Ground-state phase diagram of the Ising model on the triangular bilayer

The infinite triangular bilayer consists of the integer points (x, y, z) with z = 0 or 1, with metric R² = x² + xy + y² + z². Each site has a spin σ = ±1, and H = Σ J σᵢσⱼ, counting each pair once, with couplings labelled by symmetry class.

class | R² | example | pairs per site
1 | 1 | (0,0,0) to (1,0,0), Δz = 0 | 3
1′ | 1 | (0,0,0) to (0,0,1), Δz = ±1 | 1/2
3 | 3 | (0,0,0) to (1,1,0) | 3
4 | 4 | (0,0,0) to (2,0,0), Δz = 0 | 3

Bound the ground-state energy per site, E₀, for all real J₁, J₁′, J₃ and J₄.

With spatial averages C = ⟨σᵢσⱼ⟩, the energy per site is E = 3J₁C₁ + (1/2)J₁′C₁′ + 3J₃C₃ + 3J₄C₄. An inequality that holds in every state of a small cluster can be averaged over all the cluster's symmetry images. That makes it a linear constraint on these moments in any configuration, periodic or not. Below, a, b, c, … are the values on a cluster's sites, in order, and brackets give the classes of their pairs.

On the straight row a (0,0,0), b (1,0,0), c (2,0,0) [ab, bc in class 1; ac in 4], ⟨(a−b+c)²⟩ = 3 − 4C₁ + 2C₄ ≥ 1, as the sum is odd, so L₁ = 1 − 2C₁ + C₄ ≥ 0.
On the equilateral triangle a (0,0,0), b (2,0,0), c (0,2,0) [all pairs in class 4], (a+b+c)² ≥ 1 gives L₂ = 1 + 3C₄ ≥ 0.
On (2,0,0), (0,1,0), (1,2,0) [all pairs in class 3], (a+b+c)² ≥ 1 gives L₃ = 1 + 3C₃ ≥ 0.
On (0,0,0), (2,0,0), (0,1,0) [ac in 1; bc in 3; ab in 4], (a−b+c)² ≥ 1 gives L₄ = 1 + C₁ − C₃ − C₄ ≥ 0.
On (0,0,0), (1,0,0), (0,1,0) [all pairs in class 1], (a+b+c)² ≥ 1 gives L₅ = 1 + 3C₁ ≥ 0.
On a (1,−1,0), b (0,0,0), c (2,0,0), d (0,1,0), e (1,1,0) [ab, bd, ce, de in 1; ac, ad, be, cd in 3; ae, bc in 4], ⟨(a−b+c+d−e)²⟩ = 5 − 8C₁ + 8C₃ − 4C₄ ≥ 1, so L₆ = 1 − 2C₁ + 2C₃ − C₄ ≥ 0.
On a (0,0,0), b (1,0,0), c (2,0,0), d (0,1,0), e (0,2,0) [ab, ad, bc, bd, de in 1; be, cd in 3; ac, ae, ce in 4], ⟨(a−b+c−d+e)²⟩ = 5 − 6C₁ − 4C₃ + 6C₄ ≥ 1, so L₇ = 2 − 3C₁ − 2C₃ + 3C₄ ≥ 0.
On the centred hexagon a (1,0,0), b (2,0,0), c (0,1,0), d (1,1,0), e (2,1,0), f (0,2,0), g (1,2,0) [ab, ac, ad, bd, be, cd, cf, de, df, dg, eg, fg in 1; ae, af, bc, bg, cg, ef in 3; ag, bf, ce in 4], ⟨(a+b+c+d+e+f+g)²⟩ = 7 + 24C₁ + 12C₃ + 6C₄ ≥ 1, so L₈ = 1 + 4C₁ + 2C₃ + C₄ ≥ 0.

These, with the obvious 1 + C₁′ ≥ 0 and 1 − C₁′ ≥ 0, enclose a polytope with 14 vertices. As E is linear, its least value at a vertex bounds E₀ from below.

vertex | k with Lₖ = 0 | C₁ | C₁′ | C₃ | C₄ | E
I | 1, 4, 6, 7 | 1 | 1 | 1 | 1 | (6J₁ + J₁′ + 6J₃ + 6J₄)/2
II | 1, 4, 6, 7 | 1 | −1 | 1 | 1 | (6J₁ − J₁′ + 6J₃ + 6J₄)/2
III | 3, 4, 5, 6, 8 | −1/3 | 1 | −1/3 | 1 | (J₁′ + 6J₄ − 2J₁ − 2J₃)/2
IV | 3, 4, 5, 6, 8 | −1/3 | −1 | −1/3 | 1 | (6J₄ − 2J₁ − J₁′ − 2J₃)/2
V | 2, 4, 5, 7 | −1/3 | 1 | 1 | −1/3 | (J₁′ + 6J₃ − 2J₁ − 2J₄)/2
VI | 2, 4, 5, 7 | −1/3 | −1 | 1 | −1/3 | (6J₃ − 2J₁ − J₁′ − 2J₄)/2
VII | 1, 2, 3, 6 | 1/3 | 1 | −1/3 | −1/3 | (2J₁ + J₁′ − 2J₃ − 2J₄)/2
VIII | 1, 2, 3, 6 | 1/3 | −1 | −1/3 | −1/3 | (2J₁ − J₁′ − 2J₃ − 2J₄)/2
IX | 2, 5, 8 | −1/3 | 1 | 1/3 | −1/3 | (J₁′ + 2J₃ − 2J₁ − 2J₄)/2
X | 2, 5, 8 | −1/3 | −1 | 1/3 | −1/3 | (2J₃ − 2J₁ − J₁′ − 2J₄)/2
XI | 1, 2, 7 | 1/3 | 1 | 0 | −1/3 | (2J₁ + J₁′ − 2J₄)/2
XII | 1, 2, 7 | 1/3 | −1 | 0 | −1/3 | (2J₁ − J₁′ − 2J₄)/2
XIII | 2, 3, 8 | 0 | 1 | −1/3 | −1/3 | (J₁′ − 2J₃ − 2J₄)/2
XIV | 2, 3, 8 | 0 | −1 | −1/3 | −1/3 | (−J₁′ − 2J₃ − 2J₄)/2

Periodic structures realize these:
I: σ = +1 everywhere.
II: σ = −1 only where z ≡ 0 mod 2 (2-site cell).
III: σ = −1 only where y ≡ 0 mod 2 (4-site cell).
IV: σ = −1 only where y + z ≡ 0 mod 2 (4-site cell).
V: σ = −1 only where x − y ≡ 0 mod 3 (6-site cell).
VI: σ = −1 only at (0,0,0), (1,0,1), (0,1,1), with periods (1,1,0), (−1,2,0) (6-site cell).
VII: σ = −1 only where y ≡ 0, 1 mod 4 (8-site cell).
VIII: σ = −1 only where y + 2z ≡ 0, 1 mod 4 (8-site cell).
IX: σ = −1 only where x − y ≡ 0, 1 mod 4 (8-site cell).
X: σ = −1 only where x − y + 2z ≡ 0, 1 mod 4 (8-site cell).
XI: σ = −1 only where x − y ≡ 0, 1, 2, 3 mod 8 (16-site cell).
XII: σ = −1 only where x − y + 4z ≡ 0, 1, 2, 3 mod 8 (16-site cell).
XIII: σ = −1 only where 2x − y ≡ 0, 1, 3, 6 mod 8 (16-site cell).
XIV: σ = −1 only where 2x − y + 4z ≡ 0, 1, 3, 6 mod 8 (16-site cell).

As all 14 are realized, the bound is always exact. A realized vertex is a ground state wherever no adjacent vertex (in brackets) is lower, for example:
XII: 2J₁ + 3J₃ + 4J₄ ≥ 0 (II), 3J₃ ≥ 2J₁ (VI), J₃ ≤ 0 (VIII), J₁′ ≥ 0 (XI).
XIII: 4J₄ ≥ J₁ (III), J₁ ≥ 0 (VII), 2J₃ ≥ J₁ (IX), J₁′ ≤ 0 (XIV).
XIV: 4J₄ ≥ J₁ (IV), J₁ ≥ 0 (VIII), 2J₃ ≥ J₁ (X), J₁′ ≥ 0 (XIII).

The last table starts from the box in which each moment has its own range, and admits the Lₖ by cluster size. It counts the region's vertices and those that a structure realizes. The searches whose results were kept took 0.5 s.

inequalities | vertices | realized | relative volume
none | 16 | 2 | 10.1
up to 3 sites | 14 | 8 | 1.75
up to 5 sites | 12 | 10 | 1.06
up to 7 sites | 14 | 14 | 1.00